A Delsarte–Yudin test of the axes through a regular simplex with 14 vertices as a ground state of 1/r⁴ on ℝP¹²

N = 14 undirected axes in ℝ¹³ act as classical particles. Two at an angle θ have the distance r = sin θ. The energy E sums 1/r⁴ over all 91 pairs, and E₀ is its minimum. The candidate is the axes through the vectors in ℝ¹⁴ with 1 entry 13 and 13 entries −1, normalized, in the hyperplane of zero sum.

Bounds are rounded outwards (lower ones down, upper ones up).

Each has squared length 182. Moving j of the positive entries, in C(1, j) C(13, j) ways, lowers the dot product by 196j, so the inner product of the unit vectors is 1 − (14/13)j. For axes these inner products are squared.

With t = cos²θ, a pair has f(t) = 1/(1 − t)². The zonal polynomials of ℝP¹² are P₁ = (13t − 1)/12, P₂ = (85t² − 30t + 1)/56, P₃ = (2261t³ − 1615t² + 255t − 5)/896, … Decimals are calculated from unrounded values, and then rounded.
t | partners n | f | P₁ | P₂ | P₃
1/169 | 13 | 28561/28224 | −1/13 | 421/28561 | −0.0039589
So E/N = ½ Σ n f = 371293/56448. The candidate's structure factors S_k = 1 + Σ n P_k are S₁ = 0, S₂ = 2618/2197, S₃ = 352184/371293, so it's a 1-design. Any configuration's S_k are sums of squares, and for h = Σ c_k P_k,
2E/N = 14c₀ − h(1) + Σ n (f − h) + Σ_(k≥1) c_k S_k.
A bound needs h ≤ f and c₁, c₂, … ≥ 0.

Equality needs h to touch f at the candidate's value of t, tangentially. That takes degree 1, which the design's strength covers. At t = 1/169, f = 28561/28224 and f′ = 2.035927, so the tangent is h = 28561/24696 + (371293/197568) P₁. The slack f − h = (28561/2370816)(t − 1/169)²(253 − 169t)/(1 − t)² is nonnegative on [0, 1).

Hence E₀/N ≥ (14c₀ − h(1))/2 = (14 × 28561/24696 − 28561/9408)/2. Both slack sums vanish exactly on the candidate, so it is a ground state, and 6.57761 ≤ E₀/N ≤ 6.57762. Newton's products have no negative coefficient on P₁, P₂, …, so the proof works for every f with nonnegative derivatives: the candidate is universally optimal in Cohn and Kumar's sense.